Three electrons in a row of four wells, in one dimension

Three electrons (ħ = m = 1) move in the continuum on the whole line, in the potential v(x) = −6 exp(−(x + 3.75)²/0.5625) − 5 exp(−(x + 1.25)²/0.5625) − 5 exp(−(x − 1.75)²/0.5625) − 5 exp(−(x − 3.75)²/0.5625). They have the softened Coulomb repulsion w(r) = 1/√(r² + 1). E is the lowest doublet, and E′ the lowest quartet.

Bounds, including those on v, orbital energies and Onsager's cost, are rounded outwards (lower ones down, upper ones up). Gaps and the percentage recovered come from the printed numbers.

Cutting the line at ±7 with Neumann conditions can only lower E, and v ≥ −0.001 outside. With one, two or three electrons out there, their repulsion dropped and the rest bounded as below, the energy is at least −7.310 − 0.001 = −7.311, −4.032 − 2 × 0.001 = −4.034 or −3 × 0.001 = −0.003. So a lower bound for |x| < 7 holds on the whole line, up to −7.311.

Inside the cuts, orbitals 1 to 4 have energies of at least −4.032, −3.434, −3.234, −3.118. Dropping w gives E ≥ −2 × 4.032 − 3.434 = −11.498.

Onsager: w is positive definite, so the three electrons with countercharges 1.6, 0.2, 0.5 and 0.6 at −3.75, −1.25, 1.75 and 3.75 have energy ≥ 0, self-terms included. In place of their repulsion, v gains 1.6w(|x + 3.75|) + 0.2w(|x + 1.25|) + 0.5w(|x − 1.75|) + 0.6w(|x − 3.75|), at a cost of ½(3 + 1.6² + 0.2² + 0.5² + 0.6²)w(0) + 0.3w(2) + 0.32w(2.5) + 0.1w(3) + 0.12w(5) + 0.8w(5.5) + 0.96w(7.5) ≤ 3.684. The new levels inside the cuts give E ≥ −2 × 2.364 − 2.294 − 3.684 = −10.706, recovering 66% of w's effect (about 1.20).

A preliminary trial state gives E ≤ −10.29. Bazley's inequality w ≥ P[P(w + c)⁻¹P]⁻¹P − c holds for any projection P and shift c > 0. If P keeps the orbital products with energy under the cutoff −10.29 + 3c, all others stay at or above −10.29, and a finite matrix gives the bound. Projected singly, the pairs in the orbitals (1,1,2), even or odd under exchange, would trade means for harmonic means:
pair | number | ⟨w⟩ | 1/⟨1/(w + 0.5)⟩ − 0.5
(1,1) even | 1 | 0.896 | 0.886
(1,2) odd | 1.5 | 0.157 − 4×10⁻⁶ ≈ 0.157 | 0.156
(1,2) even | 0.5 | 0.157 + 4×10⁻⁶ ≈ 0.157 | 0.156
First order is about −11.498 + 0.896 + 1.5 × 0.157 + 0.5 × 0.157 ≈ −10.288. The cutoff −8.79 keeps 22 doublets and gives −10.306. The best trial state's main configurations in the first eight orbitals have these uncertified weights.
orbitals | energy | in that matrix's lowest state | in the best trial state
(1,1,2) | −2 × 4.032 − 3.434 = −11.498 | 0.9741 | 0.9729
(1,1,4) | −2 × 4.032 − 3.118 = −11.182 | 0.0198 | 0.0199
(1,2,3) | −4.032 − 3.434 − 3.234 = −10.700 | 0.0044 | 0.0050
(1,1,3) | −2 × 4.032 − 3.234 = −11.298 | 0.0014 | 0.0015
(1,3,4) | −4.032 − 3.234 − 3.118 = −10.384 | 0.0003 | 0.0003
all others | – | under 0.0005 | 0.0004

Rayleigh–Ritz with walls at ±7 gives upper bounds, and gaps are relative to w's effect, 1.20.
c | cutoff | Neumann states | lower | upper | gap | time
0.5 | −8.79 | 22 | −10.3051 | −10.2954 | 0.81% | 30 ms
1 | −7.29 | 60 | −10.3019 | −10.2958 | 0.51% | 30 ms
2 | −4.29 | 226 | −10.29819 | −10.29721 | 0.082% | 60 ms
3 | −1.29 | 575 | −10.29771 | −10.29742 | 0.024% | 0.16 s
With fewer states, Neumann cuts at ±4 give −12.092 inside but only −16.110 outside, and walls there give −8.367. Neumann cuts at ±5 give −10.390 inside and −7.736 outside, and walls there give −10.212. Altogether −10.29771 ≤ E ≤ −10.29742.

The same method encloses the other state.
state | bound without w (inside the cuts) | main orbitals and weight | lower | upper | minus E
lowest quartet | −10.700 | (1,2,3), 94% | −9.9183293 | −9.9183213 | [0.3790907, 0.3793887]

Other repulsions give:
w | E | E′ − E
0.1/√(r² + 1) | [−11.37535, −11.37533] | [0.75742, 0.75746]
0.25/√(r² + 1) | [−11.19443, −11.19439] | [0.69559, 0.69565]
0.5/√(r² + 1) | [−10.89401, −10.89390] | [0.59124, 0.59137]
1.5/√(r² + 1) | [−9.71189, −9.71147] | [0.16899, 0.16943]